One electron in N₄H₄³¹⁺, with neighbouring nuclei 0.8 bohr apart

Nuclei of charges 7, 7, 7, 7, 1, 1, 1 and 1 are fixed on one and then the other inscribed tetrahedron of a cube of edge 0.8 bohr. In atomic units and in the continuum, an electron has h = −∇²/2 − Σ Zₖ/rₖ. Bound its lowest level E.

Final and intermediate bounds are rounded outwards (lower ones down, upper ones up), with their coefficients rounded in the safe direction and distances between nuclei down. Gaps come from the printed bounds.

1. The united atom. With kinetic shares 7/32, 7/32, 7/32, 7/32, 1/32, 1/32, 1/32, 1/32, h is an average of atoms of charge 32, so E ≥ −32²/2 = −512.

2. One function on each nucleus. With K = (κ² − ∇²)/2, each 1/rₖ is K/κ on e^(−κrₖ) and at most K/(2κ) on its K-orthogonal complement (Coulomb Sturmians). In K's inner product their normalized overlap is S = (1 + κd)e^(−κd) at distance d. So h's nth level is at least −κ²/2 if Σ Zₖ + λₙ ≤ 2κ, where λₙ is the nth largest eigenvalue of SₖₗZₗ.
At κ = 19.6, S is at most 0.0001 (d = 0.8), 0.0001 (d = 0.8√2) and 0.0001 (d = 0.8√3), and λ₁ is at most the largest row sum with the weights 1, 1, 1, 1, 0.01, 0.01, 0.01, 0.01:
nuclei 1, 2, 3 and 4: 7 + 0.03·0.0001 + 21·0.0001 + 0.01·0.0001 ≤ 7.003
nuclei 5, 6, 7 and 8: 1 + (21·0.0001 + 0.03·0.0001 + 7·0.0001)/0.01 ≤ 1.281
As 32 + 7.003 ≤ 2·19.6, E ≥ −19.6²/2 = −192.08.

3. A ball around each nucleus. For any vector field F, −∇² ≥ div F − F². Take F outward, of size Z(1 − x²) with x = r/a, in disjoint balls of radius a, and zero outside. In a ball that leaves the potential −W, with W ≤ Z²(1 − x²)²/2 + 2Zx/a + Σ Zₖ/(dₖ − ax), summed over the other nuclei at distances dₖ. That sum is convex, so it lies below its chord. The resulting quartic is convex for x ≥ 0.6, and below that x² − x⁴/2 ≥ 0.82x². Outside the balls the attraction is harmonic, so it peaks on a surface, where it's below W. Hence E ≥ −max W.
Nuclei 1, 2, 3 and 4, a = 0.44: the chord runs from 3/0.8 + 21/1.131 + 1/1.385 ≤ 23.04 to 3/0.36 + 21/0.691 + 1/0.945 ≤ 39.79, so
W ≤ 47.54 + 48.57x − 49x² + 49x⁴/2 ≤ max(47.54 + 0.6·48.57 − 0.36·40.18, 71.61) = 71.61.
Nuclei 5, 6, 7 and 8, a = 0.36: the chord runs from 21/0.8 + 3/1.131 + 7/1.385 ≤ 33.96 to 21/0.44 + 3/0.771 + 7/1.025 ≤ 58.45, so
W ≤ 34.46 + 30.05x − x² + x⁴/2 ≤ max(34.46 + 0.6·30.05 − 0.36·0.82, 64.01) = 64.01.
So E ≥ −71.61.

4. A trial state. Put e^(−s) at nucleus 1, with s = 7r. Its kinetic energy is (1/2)·7², and its potential is 7·v(s), with v = 1/s − (1/s + 1)e^(−2s).
Charge 7 at the centre: v = 1.
Charge 3 at distance 0.8: s = 5.6 and v ≥ 0.17855.
Charge 21 at distance 0.8√2: s ≤ 7.9196 and v ≥ 0.12626.
Charge 1 at distance 0.8√3: s ≤ 9.6995 and v ≥ 0.10309.
So E ≤ (1/2)·7² − 7·(7 + 3·0.17855 + 21·0.12626 + 0.10309) ≤ −47.53.

Result: −71.61 ≤ E ≤ −47.53. Relative to the trial state's total binding, 47.53, the gaps are 977% (united atom), 304% (Sturmians) and 50.7% (balls). The nuclei repel by 84/0.8 + 300/(0.8√2) + 28/(0.8√3) ≥ 390.37, so the total is at least 318.76, above the −49/2 of separated nuclei.

Second case. Nuclei of charges 7, 7, 7, 7, 1, 1, 1 and 1 are fixed on one and then the other inscribed tetrahedron of a cube of edge 1.2 bohr.

1. The united atom. As in the last case.

2. A ball around each nucleus.
Nuclei 1, 2, 3 and 4, a = 0.66: the chord runs from 3/1.2 + 21/1.697 + 1/2.078 ≤ 15.36 to 3/0.54 + 21/1.037 + 1/1.418 ≤ 26.52, so
W ≤ 39.86 + 32.38x − 49x² + 49x⁴/2 ≤ max(39.86 + 32.38²/(4·40.18), 47.74) = 47.74.
Nuclei 5, 6, 7 and 8, a = 0.54: the chord runs from 21/1.2 + 3/1.697 + 7/2.078 ≤ 22.64 to 21/0.66 + 3/1.157 + 7/1.538 ≤ 38.97, so
W ≤ 23.14 + 20.04x − x² + x⁴/2 ≤ max(23.14 + 0.6·20.04 − 0.36·0.82, 42.68) = 42.68.
So E ≥ −47.74.

3. A trial state. Put e^(−s) at nucleus 1, with s = 7r. Its kinetic energy is (1/2)·7², and its potential is 7·v(s), with v = 1/s − (1/s + 1)e^(−2s).
Charge 7 at the centre: v = 1.
Charge 3 at distance 1.2: s = 8.4 and v ≥ 0.11904.
Charge 21 at distance 1.2√2: s ≤ 11.880 and v ≥ 0.084175.
Charge 1 at distance 1.2√3: s ≤ 14.550 and v ≥ 0.068728.
So E ≤ (1/2)·7² − 7·(7 + 3·0.11904 + 21·0.084175 + 0.068728) ≤ −39.85.

Result: −47.74 ≤ E ≤ −39.85. Relative to the trial state's total binding, 39.85, the gaps are 1185% (united atom) and 19.8% (balls). The nuclei repel by 84/1.2 + 300/(1.2√2) + 28/(1.2√3) ≥ 260.24, so the total is at least 212.5, above the −49/2 of separated nuclei.

Third case. Nuclei of charges 7, 7, 7, 7, 1, 1, 1 and 1 are fixed on one and then the other inscribed tetrahedron of a cube of edge 1.65 bohr.

1. The united atom. As in the last case.

2. A ball around each nucleus.
Nuclei 1, 2, 3 and 4, a = 0.9075: the chord runs from 3/1.65 + 21/2.333 + 1/2.857 ≤ 11.17 to 3/0.7425 + 21/1.4255 + 1/1.9495 ≤ 19.29, so
W ≤ 35.67 + 23.55x − 49x² + 49x⁴/2 ≤ max(35.67 + 23.55²/(4·40.18), 34.72) ≤ 39.13.
Nuclei 5, 6, 7 and 8, a = 0.7425: the chord runs from 21/1.65 + 3/2.333 + 7/2.857 ≤ 16.47 to 21/0.9075 + 3/1.5905 + 7/2.1145 ≤ 28.34, so
W ≤ 16.97 + 14.57x − x² + x⁴/2 ≤ max(16.97 + 0.6·14.57 − 0.36·0.82, 31.04) = 31.04.
So E ≥ −39.13.

3. A trial state. Put e^(−s) at nucleus 1, with s = 7r. Its kinetic energy is (1/2)·7², and its potential is 7·v(s), with v = 1/s − (1/s + 1)e^(−2s).
Charge 7 at the centre: v = 1.
Charge 3 at distance 1.65: s = 11.55 and v ≥ 0.086580.
Charge 21 at distance 1.65√2: s ≤ 16.335 and v ≥ 0.061218.
Charge 1 at distance 1.65√3: s ≤ 20.006 and v ≥ 0.049985.
So E ≤ (1/2)·7² − 7·(7 + 3·0.086580 + 21·0.061218 + 0.049985) ≤ −35.66.

Result: −39.13 ≤ E ≤ −35.66. Relative to the trial state's total binding, 35.66, the gaps are 1336% (united atom) and 9.7% (balls). The nuclei repel by 84/1.65 + 300/(1.65√2) + 28/(1.65√3) ≥ 189.27, so the total is at least 150.14, above the −49/2 of separated nuclei.